Partition function of an Ising antiferromagnet on a preferential-attachment graph

Spins σ = ±1 on sites a to k have H = −ΣJσσ′ over 18 bonds.
J = −1: ac, ad, af, ag, aj, ak, bc, bd, be, bi, ce, df, dg, dh, dj, eh, ei, ek
Bound ln Z at kT = 2.

Bounds are rounded outwards (lower ones down, upper ones up), and the gaps between them come from the printed numbers.

As a trial state, keep only the tree ac, ak, bd, df, dg, dh, dj, eh, ei, ek. Correlations multiply along it, with t = tanh(1/2) = 0.4621, so the other bonds' J⟨σσ⟩ are: ad via keh, −t⁴; af via kehd, t⁵; ag via kehd, t⁵; aj via kehd, t⁵; bc via dheka, −t⁶; be via dh, t³; bi via dhe, −t⁴; ce via ak, t³. Gibbs–Bogoliubov adds (2t³ − 2t⁴ + 3t⁵ − t⁶)/T to 11 ln 2 + 10 ln cosh(1/2), so ln Z ≥ 8.905. Retuning the tree's correlations gives 8.935, with ek moving most, to −0.60.

If a random tree contains each bond with probability ρ, then H is the mean of tree models with couplings J/ρ, and convexity bounds ln Z from above. With the two trees
ac, af, ag, aj, ak, bc, dh, eh, ei, ek
ad, ak, bd, be, bi, ce, df, dg, dj, eh
equally likely, ln Z ≤ 11 ln 2 + 8 ln cosh(1) + 2 ln cosh(1/2) ≤ 11.336. Over all 4,008 spanning trees, ρ is the effective resistance: it runs from 160/501 on ad to about 0.64 on ak. The unrounded values give 11.274.

Any n sites can hold Σρ ≤ n − 1, and within that limit the best ρ evens out |J|/ρ. The densest part is the whole graph, with Σ|J| = 18 for ten tree bonds. So ln Z ≤ 11 ln 2 + 10 ln cosh(9/10) ≤ 11.223, whatever the signs.

Splitting Z by the relative signs of some spins merges them into one, which feels the sum of their fields. Each line bounds one branch's ln Z with its own best ρ, after any constant ΣJσσ′/T among the merged spins.
a = d: field −b − c − 2f − 2g − h − 2j − k; −1/2 + 10 ln 2 + 3 ln cosh(1) + 6 ln cosh(11/12) ≤ 9.964
a = −d: field b − c + h − k; 1/2 + 10 ln 2 + 6 ln cosh(11/12) ≤ 9.663
a = d = e: field −2b − 2c − 2f − 2g − 2h − i − 2j − 2k; −1/2 + 9 ln 2 + 2 ln cosh(5/4) + 6 ln cosh(1) ≤ 9.6125
a = d = −e: field −2f − 2g + i − 2j; −1/2 + 9 ln 2 + 3 ln cosh(1) + 3 ln cosh(1/2) ≤ 7.4001
a = −d = e: field −2c − i − 2k; 1/2 + 9 ln 2 + 2 ln cosh(1) + 2 ln cosh(3/4) ≤ 8.1225
a = −d = −e: field 2b + 2h + i; 1/2 + 9 ln 2 + 3 ln cosh(1) + ln cosh(1/2) ≤ 8.1598
a = d = e = b: field −3c − 2f − 2g − 2h − 2i − 2j − 2k; −3/2 + 8 ln 2 + ln cosh(3/2) + 6 ln cosh(1) ≤ 7.5034
a = d = e = −b: field −c − 2f − 2g − 2h − 2j − 2k; 1/2 + 8 ln 2 + 5 ln cosh(1) + ln cosh(1/2) ≤ 8.3342
a = d = −e = b: field −c − 2f − 2g − 2j; −1/2 + 8 ln 2 + 3 ln cosh(1) + ln cosh(1/2) ≤ 6.4667
a = d = −e = −b: field c − 2f − 2g + 2i − 2j; −1/2 + 8 ln 2 + 4 ln cosh(1) + ln cosh(1/2) ≤ 6.9005
a = −d = e = b: field −3c − 2i − 2k; 1/2 + 8 ln 2 + ln cosh(3/2) + 2 ln cosh(1) ≤ 7.7682
a = −d = e = −b: field −c − 2k; 1/2 + 8 ln 2 + ln cosh(1) + ln cosh(1/2) ≤ 6.5991
a = −d = −e = b: field −c + 2h; 3/2 + 8 ln 2 + ln cosh(1) + ln cosh(1/2) ≤ 7.5991
a = −d = −e = −b: field c + 2h + 2i; −1/2 + 8 ln 2 + 2 ln cosh(1) + ln cosh(1/2) ≤ 6.0329
The table sums Z over the branches, giving each its own retuned tree for the lower bound. The spins are picked greedily for the upper bound, in an untimed search. Gaps are relative to ln Z − 11 ln 2, which by enumeration is 1.857.
spins merged | ln Z ≥ | ln Z ≤ | gap | time
ad | 9.183 | 10.518 | 72% | 0.08 s
ade | 9.396 | 10.063 | 36% | 0.05 s
adeb | 9.482 | 9.483 | 0.054% | 0.02 s

Of five rings of 3 bonds, all are frustrated; of seven rings of 4 bonds, none is frustrated. Enumeration gives the levels −12 (×6), −10 (×4), −8 (×72), −6 (×110), … and ln Z = 9.482. Bethe's choice ρ = 1 gives 9.787, which the bounds already show to be too high. At other temperatures, without branching, ln Z is bounded as follows.
T | tree ≥ | exact | reweighted ≤
8 | 7.70 | 7.76 | 7.88
4 | 7.94 | 8.13 | 8.61
1 | 13.71 | 14.11 | 18.97
1/2 | 25.41 | 25.81 | 36.71